# Finding the square that refutes an approximate density matrix: 6 electrons in 5 orbitals of the molecule C[SiH]1CN1 with its C1–Si bond stretched to 4.15 Å

The molecule C₂H₇NSi (SMILES C[SiH]1CN1, with its heavy atoms numbered from the left), with its C1–Si bond stretched from 1.89 to 4.15 Å. Bond lengths in Å: Si–H8 1.45. We keep 6 electrons in 5 delocalized RHF/6-31G orbitals, named by their main parts, and freeze the other 34. Filled in the mean field: 1 = σ(Si–H8), 2 = sp(N), 3 = σ(Si–H8) − σ(C1–Si). Empty: 4 = σ*(C1–Si), 5 = σ*(Si–H8). Only the repulsion integrals that round to at least 30 millihartree in size are kept, and the mean field of the others is included in h.

H = Σ h_pq E_pq + ½ Σ (pq|rs) (E_pq E_rs − δ_qr E_ps), where E_pq = a†_p↑ a_q↑ + a†_p↓ a_q↓. It is defined by these rounded integrals, in units of 10 millihartree, with h_pq = h_qp and (pq|rs) = (qp|rs) = (rs|pq). Any others are zero.
h11 = −204, h22 = −193, h33 = −134, h44 = −133, h55 = −134, h12 = −3, h13 = −6, h15 = 4, h23 = 8, h24 = 6, h25 = 6, h34 = −30, h35 = 2, h45 = 8
(11|11) = 52, (11|22) = 24, (11|33) = 23, (11|44) = 23, (11|55) = 48, (22|22) = 64, (22|33) = 19, (22|44) = 19, (22|55) = 26, (33|33) = 29, (33|44) = 31, (33|55) = 23, (44|44) = 34, (44|55) = 23, (55|55) = 47
(13|13) = 3, (15|15) = 10, (23|23) = 3, (34|34) = 14, (35|35) = 3
(11|12) = −4, (11|13) = 6, (11|15) = −4, (11|34) = 10, (11|35) = −5, (11|45) = −6, (22|12) = 6, (22|23) = −8, (22|24) = −6, (22|25) = −6, (22|34) = 7, (22|35) = 3, (33|34) = −3, (44|34) = −5, (55|12) = −3, (55|13) = 6, (55|15) = −5, (55|34) = 10, (55|35) = −4, (55|45) = −4
(13|15) = −4, (14|15) = −3, (15|35) = 3

Proved bounds are rounded outwards. Means, estimates and other approximate numbers below are rounded one at a time, so a list of them can miss its exact total in the last digit, and one that shows as zero may just be small.

Several common approximations to the lowest energy E of 6 electrons aren't the energy of any state, so they can fall below E. When one does, its one- and two-electron density matrices must give a negative mean to some operator that is really nonnegative. The aim is to find a simple one, a square |A|² = A†A, since the same squares are what a rigorous lower bound would need.

## A trial state

H is small enough to diagonalize numerically, so we use the ground state and its energy to choose a short trial state, allowing up to six configurations and 20 determinants in all. For an upper bound, mix these configurations, where |022↑↓⟩ means a†_2↑ a†_2↓ a†_3↑ a†_3↓ a†_4↑ a†_5↓ acting on the vacuum, and so on:
φ1 = |22200⟩
φ2 = |22020⟩
φ3 = |02202⟩
φ4 = |022↑↓⟩ − |022↓↑⟩
φ5 = |22↑↓0⟩ − |22↓↑0⟩
φ6 = |↑2↓02⟩ − |↓2↑02⟩
The determinant |22200⟩ has the energy −2·204 − 2·193 − 2·134 + 52 + 64 + 29 + 4·24 + 4·23 + 4·19 − 2·3 − 2·3 = −665. By the Slater–Condon rules, the lower triangle of ⟨φi|H + 665|φj⟩ is
φ1: 0
φ2: 14, 19
φ3: 10, 0, 143
φ4: −6, 0, 8, 222
φ5: 2, −2, 0, 8, 46
φ6: −6, 0, 6, 0, 0, 252
Take ψ = 100 φ1 − 52 φ2 − 7 φ3 + 3 φ4 − 5 φ5 + 2 φ6. Then ⟨ψ|H + 665|ψ⟩ = −106845 and ⟨ψ|ψ⟩ = 12829, so E ≤ −665 − 106845/12829 ≤ −673.32.

## Three approximations

For each excited configuration φk, let v be its matrix element with φ1, d its diagonal element in the matrix above, and s = ⟨φk|φk⟩. Second-order (Epstein–Nesbet) perturbation theory gives it the amplitude −v/d and lowers the energy by v²/d. Treating the excitations as independent solves each 2 × 2 problem with φ1 exactly, which lowers the energy by √((d/2s)² + v²/s) − d/2s. The coupled electron pair approximation CEPA(0) keeps the couplings between the excitations, and solves Σ_l K_kl t_l = −v_k, with K the excited configurations' block of the matrix above. Each excitation then lowers the energy by −v t. We confine all three methods to these configurations, which we picked from the single and double excitations of φ1 in the ground state.

| configuration | v | d | s | second order | independent | CEPA(0) t | −v t |
| --- | --- | --- | --- | --- | --- | --- | --- |
| φ2 | 14 | 19 | 1 | 10.32 | 7.42 | −0.7454 | 10.44 |
| φ3 | 10 | 143 | 1 | 0.70 | 0.70 | −0.073 | 0.73 |
| φ4 | −6 | 222 | 2 | 0.16 | 0.16 | 0.033 | 0.20 |
| φ5 | 2 | 46 | 2 | 0.09 | 0.09 | −0.082 | 0.16 |
| φ6 | −6 | 252 | 2 | 0.14 | 0.14 | 0.0255 | 0.15 |

The energies are about −676.41 from second-order perturbation theory, −673.51 from independent excitations and −676.68 from CEPA(0). Diagonalizing gives E ≈ −673.77 (computed, not proved), so two of them are too low. Consider CEPA(0).

## Its density matrices

The linear equations make ⟨u|H − E₁|u⟩ stationary, for u = φ1 + Σ t φ and E₁ the energy of φ1, and its value is then Σ v t. So the method's energy is Σ w ⟨u|H|u⟩ for these unnormalized vectors u and weights w, with the amplitudes rounded:
u1 = φ1 − 0.745 φ2 − 0.073 φ3 + 0.033 φ4 − 0.082 φ5 + 0.026 φ6, with w = 1
u2 = φ1, with w = −0.577332
The last weight makes Σ w ⟨u|u⟩ = 1. With these rounded amplitudes, taking the means of all one- and two-electron operators by the same rule gives the energy −676.68 and the occupations (1.984, 2.000, 0.875, 1.126, 0.016), after rounding. Only φ1 has a negative weight. So a square can be negative only if it is smaller on u1 than on φ1, for their lengths.

## The search

Let P_pp = a_p↓ a_p↑ and P_pq = a_q↓ a_p↑ + a_p↓ a_q↑ remove singlet pairs, let R_pq = (√2 a_q↑ a_p↑, a_q↓ a_p↑ + a_q↑ a_p↓, √2 a_q↓ a_p↓) remove a triplet pair, and let S_pq = ½ a_p† σ a_q, with σ the Pauli matrices. Write P12 for P_pq with p = 1 and q = 2, and so on, and sum a vector's square over its components. Squares of the P and R make up the D condition, those of their adjoints the Q condition, and those of the E and S the G condition. In each of the six types P, R, P†, R†, E and S, start from an operator A that annihilates φ1, and an operator B that takes φ1, or another configuration, to the same place as A takes an excited configuration. The mean of |A + cB|² is least at c = −⟨A†B⟩/⟨B†B⟩, where it is ⟨A†A⟩ − ⟨A†B⟩²/⟨B†B⟩. To find such pairs, compute these means for every A that annihilates φ1 and every B of its type that doesn't, apart from the E_pp and S_pp.

Of the 34 pairs with |⟨A†B⟩| > 0.02 and ⟨B†B⟩ > 0.1, the table has the eight with the largest ⟨A†B⟩²/⟨B†B⟩, taking at most two of each type.

| A | B | ⟨A†A⟩ | ⟨A†B⟩ | ⟨B†B⟩ | least mean |
| --- | --- | --- | --- | --- | --- |
| P34 | P33 | 0.0291 | −0.1640 | 0.4302 | −0.0334 |
| P44 | P33 | 0.5550 | −0.7450 | 0.4302 | −0.7352 |
| P33† | P44† | 0.55502 | −0.74500 | 0.42935 | −0.7377 |
| P34† | P44† | 0.02825 | 0.16400 | 0.42935 | −0.0344 |
| E15 | E51 | 0.0142 | −0.1460 | 1.9823 | 0.0034 |
| E34 | E43 | 1.13695 | −1.49000 | 0.88642 | −1.3676 |
| S15 | S51 | 0.01064 | 0.10950 | 1.48671 | 0.0026 |
| S34 | S43 | 0.83254 | 1.11750 | 0.64464 | −1.1047 |

An operator can take part in several excitations, and then it needs a partner for each. So in each type, take up to ten operators from the leading pairs, and try every set of two to four of them that has an A and a B and is connected by means above 0.02 in size. The best set is the one whose matrix of means ⟨X†Y⟩ has the lowest eigenvalue, after a penalty for each extra operator. Of the 68 sets tried, the best in each type has only two operators.

## A negative square

Among the best sets of each type, the most negative eigenvalue is about −0.4836, and comes from moving an electron. Rounding its eigenvector gives the square
|0.92 E34 + E43|²
Its matrix elements ⟨u|·|u⟩ in u1 and u2 are about 0.261795 and 2.000000. With their weights these add up to about −0.89287, and exact arithmetic confirms that the sum is negative. In ψ, which is a real state, the same square has the mean 0.44820.

## Result

So it is proved that no state, pure or mixed, has these density matrices: they break the G condition. The lowest eigenvalues of the whole D, Q and G matrices, in these operators, are about −0.2605, −0.2610 and −0.5222. Imposing all three conditions and minimizing gives a lower bound of about −673.92 (computed, not proved), which rules out the approximate energy too, by 2.76.

# The same method for one C–N π bond and three lone pairs of the molecule C=NOS with its H5–C–N–O dihedral at 180°

The molecule CH₃NOS (SMILES C=NOS), with its H5–C–N–O dihedral at 180°. Bond lengths in Å: C–N 1.25. We keep 8 electrons in 5 delocalized RHF/6-31G* orbitals, named by their main parts, and freeze the other 32. Filled in the mean field: 1 = sp(O), 2 = p(O) + π(C–N), 3 = sp(N), 4 = p(O) − π(C–N). Empty: 5 = π*(C–N).

H = Σ h_pq E_pq + ½ Σ (pq|rs) (E_pq E_rs − δ_qr E_ps), where E_pq = a†_p↑ a_q↑ + a†_p↓ a_q↓. It is defined by these rounded integrals, in units of 10 millihartree, with h_pq = h_qp and (pq|rs) = (qp|rs) = (rs|pq). Any others are zero.
h11 = −425, h22 = −380, h33 = −357, h44 = −310, h55 = −272, h13 = 10, h24 = −32, h25 = 17, h34 = 1, h35 = −1, h45 = −58
(11|11) = 85, (11|22) = 58, (11|33) = 37, (11|44) = 39, (11|55) = 29, (22|22) = 57, (22|33) = 41, (22|44) = 43, (22|55) = 37, (33|33) = 73, (33|44) = 41, (33|55) = 48, (44|44) = 43, (44|55) = 45, (55|55) = 53
(12|12) = 6, (13|13) = 5, (14|14) = 3, (15|15) = 1, (23|23) = 2, (24|24) = 14, (25|25) = 6, (34|34) = 2, (35|35) = 4, (45|45) = 12
(11|13) = −12, (11|24) = 19, (11|25) = 4, (11|45) = 10, (22|13) = −4, (22|24) = 11, (22|45) = 10, (33|13) = 8, (33|24) = −6, (33|25) = −10, (33|45) = 12, (44|24) = −1, (44|25) = −1, (44|45) = 2, (55|13) = 4, (55|24) = −9, (55|25) = −5, (55|45) = 1
(12|14) = 4, (12|15) = 2, (12|23) = −1, (12|34) = −2, (12|35) = −1, (13|24) = −6, (13|25) = −3, (14|15) = 1, (14|23) = −1, (14|34) = −1, (15|23) = −1, (23|34) = −1, (23|35) = −2, (24|25) = 5, (24|45) = 3, (25|45) = −5, (34|35) = 3

Several common approximations to the lowest energy E of 8 electrons aren't the energy of any state, so they can fall below E.

## A trial state

H is small enough to diagonalize numerically, so we use the ground state and its energy to choose a short trial state, allowing up to six configurations and 20 determinants in all. For an upper bound, mix these configurations, where |2↑2↓2⟩ means a†_1↑ a†_1↓ a†_2↑ a†_3↑ a†_3↓ a†_4↓ a†_5↑ a†_5↓ acting on the vacuum, and so on:
φ1 = |22220⟩
φ2 = |22202⟩
φ3 = |2↑2↓2⟩ − |2↓2↑2⟩
φ4 = |20222⟩
φ5 = |22022⟩
φ6 = |22↑2↓⟩ − |22↓2↑⟩
The determinant |22220⟩ has the energy −2·425 − 2·380 − 2·357 − 2·310 + 85 + 57 + 73 + 43 + 4·58 + 4·37 + 4·39 + 4·41 + 4·43 + 4·41 − 2·6 − 2·5 − 2·3 − 2·2 − 2·14 − 2·2 = −1714. By the Slater–Condon rules, the lower triangle of ⟨φi|H + 1714|φj⟩ is
φ1: 0
φ2: 12, 66
φ3: 10, −22, 222
φ4: 6, 14, −46, 142
φ5: 4, 2, 2, 2, 98
φ6: −2, 0, 0, 0, −2, 76
Take ψ = 100 φ1 − 19 φ2 − 7 φ3 − 5 φ4 − 3 φ5 + 2 φ6. Then ⟨ψ|H + 1714|ψ⟩ = −35376 and ⟨ψ|ψ⟩ = 10501, so E ≤ −1714 − 35376/10501 ≤ −1717.36.

## Three approximations

| configuration | v | d | s | second order | independent | CEPA(0) t | −v t |
| --- | --- | --- | --- | --- | --- | --- | --- |
| φ2 | 12 | 66 | 1 | 2.182 | 2.114 | −0.1955 | 2.346 |
| φ3 | 10 | 222 | 2 | 0.450 | 0.449 | −0.0737 | 0.737 |
| φ4 | 6 | 142 | 1 | 0.254 | 0.253 | −0.0464 | 0.278 |
| φ5 | 4 | 98 | 1 | 0.163 | 0.163 | −0.03386 | 0.135 |
| φ6 | −2 | 76 | 2 | 0.053 | 0.053 | 0.0254 | 0.051 |

The energies are about −1717.10 from second-order perturbation theory, −1717.03 from independent excitations and −1717.55 from CEPA(0). Diagonalizing gives E ≈ −1717.41 (computed, not proved), so one of them is too low. Consider CEPA(0).

## Its density matrices

The linear equations make ⟨u|H − E₁|u⟩ stationary, for u = φ1 + Σ t φ and E₁ the energy of φ1, and its value is then Σ v t. So the method's energy is Σ w ⟨u|H|u⟩ for these unnormalized vectors u and weights w, with the amplitudes rounded:
u1 = φ1 − 0.196 φ2 − 0.074 φ3 − 0.046 φ4 − 0.034 φ5 + 0.025 φ6, with w = 1
u2 = φ1, with w = −0.05389
With these rounded amplitudes, taking the means of all one- and two-electron operators by the same rule gives the energy −1717.55 and the occupations (2.000, 1.985, 1.996, 1.912, 0.107), after rounding. Only φ1 has a negative weight. So a square can be negative only if it is smaller on u1 than on φ1, for their lengths.

## The search

Of the 32 pairs with |⟨A†B⟩| > 0.02 and ⟨B†B⟩ > 0.1, the table has the eight with the largest ⟨A†B⟩²/⟨B†B⟩, taking at most two of each type.

| A | B | ⟨A†A⟩ | ⟨A†B⟩ | ⟨B†B⟩ | least mean |
| --- | --- | --- | --- | --- | --- |
| P55 | P24 | 0.0526 | 0.1480 | 1.9189 | 0.0412 |
| P55 | P44 | 0.0526 | −0.1960 | 0.9506 | 0.0122 |
| P24† | P55† | 0.021904 | 0.148000 | 0.946110 | −0.0012 |
| P44† | P55† | 0.0384 | −0.1960 | 0.9461 | −0.0022 |
| E25 | E54 | 0.0152 | 0.1480 | 1.8935 | 0.0036 |
| E45 | E54 | 0.0878 | −0.3920 | 1.8935 | 0.0066 |
| S25 | S54 | 0.0114 | −0.1110 | 1.4201 | 0.0027 |
| S45 | S54 | 0.06584 | 0.29400 | 1.42010 | 0.0050 |

Of the 105 sets tried, here is the best in each type, unless it has only two operators, with the lower triangle of its matrix of means.

For removing a singlet pair:
P55: 0.0526
P22: −0.0460, 0.9869
P44: −0.1960, 0.0090, 0.9506
P24: 0.1480, 0.0290, 0.0068, 1.9189
Before rounding, its lowest eigenvalue is about −0.0015.

For removing a triplet pair:
R25: 0.2740
R45: 0.1074, 0.0562
R34: 0.0000, −0.1449, 5.7260
Before rounding, its lowest eigenvalue is about 0.0090.

For adding a singlet pair:
P44†: 0.0384
P24†: −0.0290, 0.0219
P55†: −0.1960, 0.1480, 0.9461
Before rounding, its lowest eigenvalue is about −0.0032.

For moving an electron:
E45: 0.0878
E52: 0.1480, 1.8935
E54: −0.3920, 0.0000, 1.8935
Before rounding, its lowest eigenvalue is about −0.0047.

For moving an electron with a spin matrix:
S45: 0.0658
S52: −0.1110, 1.4201
S54: 0.2940, 0.0000, 1.4201
Before rounding, its lowest eigenvalue is about −0.0035.

## A negative square

Among the best sets of each type, the most negative eigenvalue is about −0.0047, and comes from moving an electron. Rounding its eigenvector gives the square
|E45 − 0.08 E52 + 0.21 E54|²
Its matrix elements ⟨u|·|u⟩ in u1 and u2 are about 0.000527 and 0.101000. With their weights these add up to about −0.00492, and exact arithmetic confirms that the sum is negative. In ψ, which is a real state, the same square has the mean 0.00099.

## Result

So it is proved that no state, pure or mixed, has these density matrices: they break the G condition. The lowest eigenvalues of the whole D, Q and G matrices, in these operators, are about −0.0026, −0.0035 and −0.0056. Imposing all three conditions and minimizing gives a lower bound of about −1717.41 (computed, not proved), which rules out the approximate energy too, by 0.14.

# The same method for one C–N π bond and three lone pairs of the molecule C=NOS with its H5–C–N–O dihedral at 110°

The molecule CH₃NOS (SMILES C=NOS), turned about its C–N bond so that the dihedral H5–C–N–O is 110° (from 180°). Bond lengths in Å: C–N 1.25. We keep 8 electrons in 5 delocalized RHF/6-31G* orbitals, named by their main parts, and freeze the other 32. Filled in the mean field: 1 = sp(O), 2 = p(O) + π(C–N), 3 = sp(N) − π(C–N), 4 = p(O) − sp(N) − π(C–N). Empty: 5 = π*(C–N). Only the repulsion integrals that round to at least 30 millihartree in size are kept, and the mean field of the others is included in h.

H = Σ h_pq E_pq + ½ Σ (pq|rs) (E_pq E_rs − δ_qr E_ps), where E_pq = a†_p↑ a_q↑ + a†_p↓ a_q↓. It is defined by these rounded integrals, in units of 10 millihartree, with h_pq = h_qp and (pq|rs) = (qp|rs) = (rs|pq). Any others are zero.
h11 = −427, h22 = −389, h33 = −350, h44 = −315, h55 = −271, h12 = 3, h13 = 13, h14 = −4, h24 = −25, h25 = 6, h34 = 20, h35 = −13, h45 = −55
(11|11) = 85, (11|22) = 60, (11|33) = 35, (11|44) = 39, (11|55) = 29, (22|22) = 60, (22|33) = 40, (22|44) = 43, (22|55) = 36, (33|33) = 65, (33|44) = 44, (33|55) = 48, (44|44) = 44, (44|55) = 45, (55|55) = 53
(12|12) = 7, (13|13) = 4, (14|14) = 3, (24|24) = 12, (25|25) = 4, (34|34) = 5, (35|35) = 7, (45|45) = 10
(11|12) = −3, (11|13) = −11, (11|14) = 4, (11|24) = 17, (11|25) = 4, (11|34) = −4, (11|45) = 10, (22|13) = −4, (22|24) = 11, (22|34) = −3, (22|45) = 10, (33|13) = 6, (33|24) = −8, (33|25) = −7, (33|34) = −5, (33|35) = 9, (33|45) = 8, (44|45) = 4, (55|13) = 4, (55|24) = −8, (55|25) = −4
(12|14) = 4, (13|24) = −5, (13|25) = −3, (24|25) = 5, (25|45) = −4, (34|45) = −4, (35|45) = 5

Several common approximations to the lowest energy E of 8 electrons aren't the energy of any state, so they can fall below E.

## A trial state

H is small enough to diagonalize numerically, so we use the ground state and its energy to choose a short trial state, allowing up to six configurations and 20 determinants in all. For an upper bound, mix these configurations, where |2↑2↓2⟩ means a†_1↑ a†_1↓ a†_2↑ a†_3↑ a†_3↓ a†_4↓ a†_5↑ a†_5↓ acting on the vacuum, and so on:
φ1 = |22220⟩
φ2 = |22202⟩
φ3 = |2↑2↓2⟩ − |2↓2↑2⟩
φ4 = |22↑↓2⟩ − |22↓↑2⟩
φ5 = |22022⟩
φ6 = |20222⟩
The determinant |22220⟩ has the energy −2·427 − 2·389 − 2·350 − 2·315 + 85 + 60 + 65 + 44 + 4·60 + 4·35 + 4·39 + 4·40 + 4·43 + 4·44 − 2·7 − 2·4 − 2·3 − 2·12 − 2·5 = −1726. By the Slater–Condon rules, the lower triangle of ⟨φi|H + 1726|φj⟩ is
φ1: 0
φ2: 10, 63
φ3: 8, −24, 218
φ4: −10, −8, 0, 152
φ5: 7, 5, 0, 2, 100
φ6: 4, 12, −46, 0, 0, 149
Take ψ = 100 φ1 − 16 φ2 − 6 φ3 + 6 φ4 − 6 φ5 − 3 φ6. Then ⟨ψ|H + 1726|ψ⟩ = −32771 and ⟨ψ|ψ⟩ = 10445, so E ≤ −1726 − 32771/10445 ≤ −1729.13.

## Three approximations

| configuration | v | d | s | second order | independent | CEPA(0) t | −v t |
| --- | --- | --- | --- | --- | --- | --- | --- |
| φ2 | 10 | 63 | 1 | 1.59 | 1.55 | −0.164 | 1.64 |
| φ3 | 8 | 218 | 2 | 0.29 | 0.29 | −0.0616 | 0.49 |
| φ4 | −10 | 152 | 2 | 0.66 | 0.65 | 0.058 | 0.58 |
| φ5 | 7 | 100 | 1 | 0.49 | 0.49 | −0.063 | 0.44 |
| φ6 | 4 | 149 | 1 | 0.11 | 0.11 | −0.033 | 0.13 |

The energies are about −1729.14 from second-order perturbation theory, −1729.09 from independent excitations and −1729.28 from CEPA(0). Diagonalizing gives E ≈ −1729.17 (computed, not proved), so one of them is too low. Consider CEPA(0).

## Its density matrices

The linear equations make ⟨u|H − E₁|u⟩ stationary, for u = φ1 + Σ t φ and E₁ the energy of φ1, and its value is then Σ v t. So the method's energy is Σ w ⟨u|H|u⟩ for these unnormalized vectors u and weights w, with the amplitudes rounded:
u1 = φ1 − 0.164 φ2 − 0.062 φ3 + 0.058 φ4 − 0.063 φ5 − 0.033 φ6, with w = 1
u2 = φ1, with w = −0.04637
With these rounded amplitudes, taking the means of all one- and two-electron operators by the same rule gives the energy −1729.28 and the occupations (2.000, 1.990, 1.985, 1.932, 0.093), after rounding. Only φ1 has a negative weight. So a square can be negative only if it is smaller on u1 than on φ1, for their lengths.

## The search

Of the 24 pairs with |⟨A†B⟩| > 0.02 and ⟨B†B⟩ > 0.1, the table has the eight with the largest ⟨A†B⟩²/⟨B†B⟩, taking at most two of each type.

| A | B | ⟨A†A⟩ | ⟨A†B⟩ | ⟨B†B⟩ | least mean |
| --- | --- | --- | --- | --- | --- |
| P55 | P24 | 0.04637 | 0.12400 | 1.93730 | 0.0384 |
| P55 | P44 | 0.0464 | −0.1640 | 0.9587 | 0.0183 |
| P24† | P55† | 0.0154 | 0.1240 | 0.9536 | −0.0007 |
| P44† | P55† | 0.0269 | −0.1640 | 0.9536 | −0.0013 |
| E35 | E53 | 0.01467 | −0.12600 | 1.90726 | 0.0063 |
| E45 | E54 | 0.0682 | −0.3280 | 1.9073 | 0.0118 |
| S35 | S53 | 0.0110 | 0.0945 | 1.4304 | 0.0048 |
| S45 | S54 | 0.0512 | 0.2460 | 1.4304 | 0.0089 |

Of the 108 sets tried, here is the best in each type, unless it has only two operators, with the lower triangle of its matrix of means.

For removing a singlet pair:
P55: 0.0464
P44: −0.1640, 0.9587
P24: 0.1240, 0.0041, 1.9373
P34: −0.1160, −0.0073, −0.0072, 1.9306
Before rounding, its lowest eigenvalue is about 0.0031.

For adding a singlet pair:
P44†: 0.0269
P24†: −0.0203, 0.0154
P34†: 0.0190, −0.0144, 0.0135
P55†: −0.1640, 0.1240, −0.1160, 0.9536
Before rounding, its lowest eigenvalue is about −0.0026.

For moving an electron:
E45: 0.0682
E52: 0.1240, 1.9073
E53: −0.1160, 0.0000, 1.9073
E54: −0.3280, 0.0000, 0.0000, 1.9073
Before rounding, its lowest eigenvalue is about −0.0032.

For moving an electron with a spin matrix:
S45: 0.0512
S52: −0.0930, 1.4304
S53: 0.0870, 0.0000, 1.4304
S54: 0.2460, 0.0000, 0.0000, 1.4304
Before rounding, its lowest eigenvalue is about −0.0024.

## A negative square

Among the best sets of each type, the most negative eigenvalue is about −0.0032, and comes from moving an electron. Rounding its eigenvector gives the square
|E45 − 0.06 E52 + 0.06 E53 + 0.17 E54|²
Its matrix elements ⟨u|·|u⟩ in u1 and u2 are about 0.00009 and 0.07220. With their weights these add up to about −0.00326, and exact arithmetic confirms that the sum is negative. In ψ, which is a real state, the same square has the mean 0.00019.

## Result

So it is proved that no state, pure or mixed, has these density matrices: they break the G condition. The lowest eigenvalues of the whole D, Q and G matrices, in these operators, are about −0.0017, −0.0028 and −0.0041. Imposing all three conditions and minimizing gives a lower bound of about −1729.17 (computed, not proved), which rules out the approximate energy too, by 0.11.

# The same method for one C–N π bond and three lone pairs of the molecule C=NOS with its H5–C–N–O dihedral at 95°

The molecule CH₃NOS (SMILES C=NOS), turned about its C–N bond so that the dihedral H5–C–N–O is 95° (from 180°). Bond lengths in Å: C–N 1.25. We keep 8 electrons in 5 delocalized RHF/6-31G* orbitals, named by their main parts, and freeze the other 32. Filled in the mean field: 1 = sp(O), 2 = p(O) + sp(N) + π(C–N), 3 = sp(N) − π(C–N), 4 = p(O) − sp(N) − π(C–N). Empty: 5 = π*(C–N). Only the repulsion integrals that round to at least 30 millihartree in size are kept, and the mean field of the others is included in h.

H = Σ h_pq E_pq + ½ Σ (pq|rs) (E_pq E_rs − δ_qr E_ps), where E_pq = a†_p↑ a_q↑ + a†_p↓ a_q↓. It is defined by these rounded integrals, in units of 10 millihartree, with h_pq = h_qp and (pq|rs) = (qp|rs) = (rs|pq). Any others are zero.
h11 = −428, h22 = −392, h33 = −343, h44 = −323, h55 = −264, h12 = 3, h13 = 14, h14 = −3, h23 = −3, h24 = −18, h25 = 6, h34 = 23, h35 = −31, h45 = −45
(11|11) = 86, (11|22) = 61, (11|33) = 34, (11|44) = 40, (11|55) = 27, (22|22) = 61, (22|33) = 39, (22|44) = 45, (22|55) = 33, (33|33) = 61, (33|44) = 46, (33|55) = 47, (44|44) = 47, (44|55) = 43, (55|55) = 52
(12|12) = 7, (13|13) = 4, (14|14) = 3, (24|24) = 13, (25|25) = 3, (34|34) = 5, (35|35) = 9, (45|45) = 8
(11|12) = −3, (11|13) = −11, (11|14) = 3, (11|24) = 16, (11|25) = 4, (11|34) = −4, (11|35) = 3, (11|45) = 8, (22|13) = −4, (22|24) = 10, (22|34) = −4, (22|35) = 3, (22|45) = 9, (33|13) = 5, (33|23) = 3, (33|24) = −9, (33|25) = −4, (33|34) = −4, (33|35) = 10, (33|45) = 6, (44|24) = −4, (44|25) = −3, (44|34) = −3, (44|35) = 3, (44|45) = 5, (55|13) = 4, (55|24) = −8, (55|25) = −3, (55|34) = 3
(12|14) = 4, (13|24) = −5, (24|25) = 5, (34|45) = −3, (35|45) = 6

Several common approximations to the lowest energy E of 8 electrons aren't the energy of any state, so they can fall below E.

## A trial state

H is small enough to diagonalize numerically, so we use the ground state and its energy to choose a short trial state, allowing up to six configurations and 20 determinants in all. For an upper bound, mix these configurations, where |22↑↓2⟩ means a†_1↑ a†_1↓ a†_2↑ a†_2↓ a†_3↑ a†_4↓ a†_5↑ a†_5↓ acting on the vacuum, and so on:
φ1 = |22220⟩
φ2 = |22202⟩
φ3 = |22↑↓2⟩ − |22↓↑2⟩
φ4 = |22022⟩
φ5 = |222↑↓⟩ − |222↓↑⟩
φ6 = |2↑2↓2⟩ − |2↓2↑2⟩
The determinant |22220⟩ has the energy −2·428 − 2·392 − 2·343 − 2·323 + 86 + 61 + 61 + 47 + 4·61 + 4·34 + 4·40 + 4·39 + 4·45 + 4·46 − 2·7 − 2·4 − 2·3 − 2·13 − 2·5 = −1721. By the Slater–Condon rules, the lower triangle of ⟨φi|H + 1721|φj⟩ is
φ1: 0
φ2: 8, 45
φ3: −12, 6, 120
φ4: 9, 5, 8, 81
φ5: 2, −8, 0, 0, 48
φ6: 0, −28, 0, 0, 0, 194
Take ψ = 100 φ1 − 19 φ2 + 11 φ3 − 10 φ4 − 6 φ5 − 3 φ6. Then ⟨ψ|H + 1721|ψ⟩ = −42245 and ⟨ψ|ψ⟩ = 10793, so E ≤ −1721 − 42245/10793 ≤ −1724.91.

## Three approximations

| configuration | v | d | s | second order | independent | CEPA(0) t | −v t |
| --- | --- | --- | --- | --- | --- | --- | --- |
| φ2 | 8 | 45 | 1 | 1.422 | 1.380 | −0.2144 | 1.715 |
| φ3 | −12 | 120 | 2 | 1.200 | 1.177 | 0.118 | 1.416 |
| φ4 | 9 | 81 | 1 | 1.000 | 0.988 | −0.1095 | 0.986 |
| φ5 | 2 | 48 | 2 | 0.083 | 0.083 | −0.0774 | 0.155 |
| φ6 | 0 | 194 | 2 | 0.000 | 0.000 | −0.031 | 0.000 |

The energies are about −1724.71 from second-order perturbation theory, −1724.63 from independent excitations and −1725.27 from CEPA(0). Diagonalizing gives E ≈ −1725.08 (computed, not proved), so one of them is too low. Consider CEPA(0).

## Its density matrices

The linear equations make ⟨u|H − E₁|u⟩ stationary, for u = φ1 + Σ t φ and E₁ the energy of φ1, and its value is then Σ v t. So the method's energy is Σ w ⟨u|H|u⟩ for these unnormalized vectors u and weights w, with the amplitudes rounded:
u1 = φ1 − 0.214 φ2 + 0.118 φ3 − 0.11 φ4 − 0.077 φ5 − 0.031 φ6, with w = 1
u2 = φ1, with w = −0.099524
With these rounded amplitudes, taking the means of all one- and two-electron operators by the same rule gives the energy −1725.27 and the occupations (2.000, 1.998, 1.948, 1.867, 0.187), after rounding. Only φ1 has a negative weight. So a square can be negative only if it is smaller on u1 than on φ1, for their lengths.

## The search

Of the 38 pairs with |⟨A†B⟩| > 0.02 and ⟨B†B⟩ > 0.1, the table has the eight with the largest ⟨A†B⟩²/⟨B†B⟩, taking at most two of each type.

| A | B | ⟨A†A⟩ | ⟨A†B⟩ | ⟨B†B⟩ | least mean |
| --- | --- | --- | --- | --- | --- |
| P55 | P34 | 0.0877 | −0.2360 | 1.8704 | 0.0579 |
| P55 | P44 | 0.0877 | −0.2140 | 0.9126 | 0.0375 |
| R35 | R34 | 0.4054 | −0.3631 | 5.4442 | 0.3812 |
| P34† | P55† | 0.0557 | −0.2360 | 0.9005 | −0.0062 |
| P44† | P55† | 0.0458 | −0.2140 | 0.9005 | −0.0051 |
| E45 | E53 | 0.1451 | −0.2360 | 1.8128 | 0.1144 |
| E45 | E54 | 0.1451 | −0.4280 | 1.8247 | 0.0447 |
| S45 | S54 | 0.0910 | 0.3210 | 1.3507 | 0.0147 |

Of the 184 sets tried, here is the best in each type, unless it has only two operators, with the lower triangle of its matrix of means.

For removing a singlet pair:
P55: 0.0877
P33: −0.1100, 0.9601
P44: −0.2140, 0.0235, 0.9126
P34: −0.2360, −0.0505, −0.0260, 1.8704
Before rounding, its lowest eigenvalue is about −0.0062.

For removing a triplet pair:
R25: 0.5558
R35: 0.0219, 0.4054
R45: 0.0398, −0.2294, 0.1619
R34: 0.0000, −0.3631, −0.0545, 5.4442
Before rounding, its lowest eigenvalue is about 0.0098.

For adding a singlet pair:
P44†: 0.0458
P34†: 0.0505, 0.0557
P55†: −0.2140, −0.2360, 0.9005
Before rounding, its lowest eigenvalue is about −0.0100.

For moving an electron:
E35: 0.0520
E45: 0.0765, 0.1451
E53: −0.2200, −0.2360, 1.8128
E54: −0.2360, −0.4280, 0.0000, 1.8247
Before rounding, its lowest eigenvalue is about −0.0073.

For moving an electron with a spin matrix:
S35: 0.0390
S45: 0.0573, 0.0910
S53: 0.1650, 0.1770, 1.3596
S54: 0.1770, 0.3210, 0.0000, 1.3507
Before rounding, its lowest eigenvalue is about −0.0116.

## A negative square

Among the best sets of each type, the most negative eigenvalue is about −0.0116, and comes from moving an electron with a spin matrix. Rounding its eigenvector gives the square
|0.73 S35 + S45 − 0.22 S53 − 0.33 S54|²
Its matrix elements ⟨u|·|u⟩ in u1 and u2 are about 0.003916 and 0.235950. With their weights these add up to about −0.01957, and exact arithmetic confirms that the sum is negative. In ψ, which is a real state, the same square has the mean 0.00835.

## Result

So it is proved that no state, pure or mixed, has these density matrices: they break the G condition. The lowest eigenvalues of the whole D, Q and G matrices, in these operators, are about −0.0095, −0.0133 and −0.0191. Imposing all three conditions and minimizing gives a lower bound of about −1725.08 (computed, not proved), which rules out the approximate energy too, by 0.19.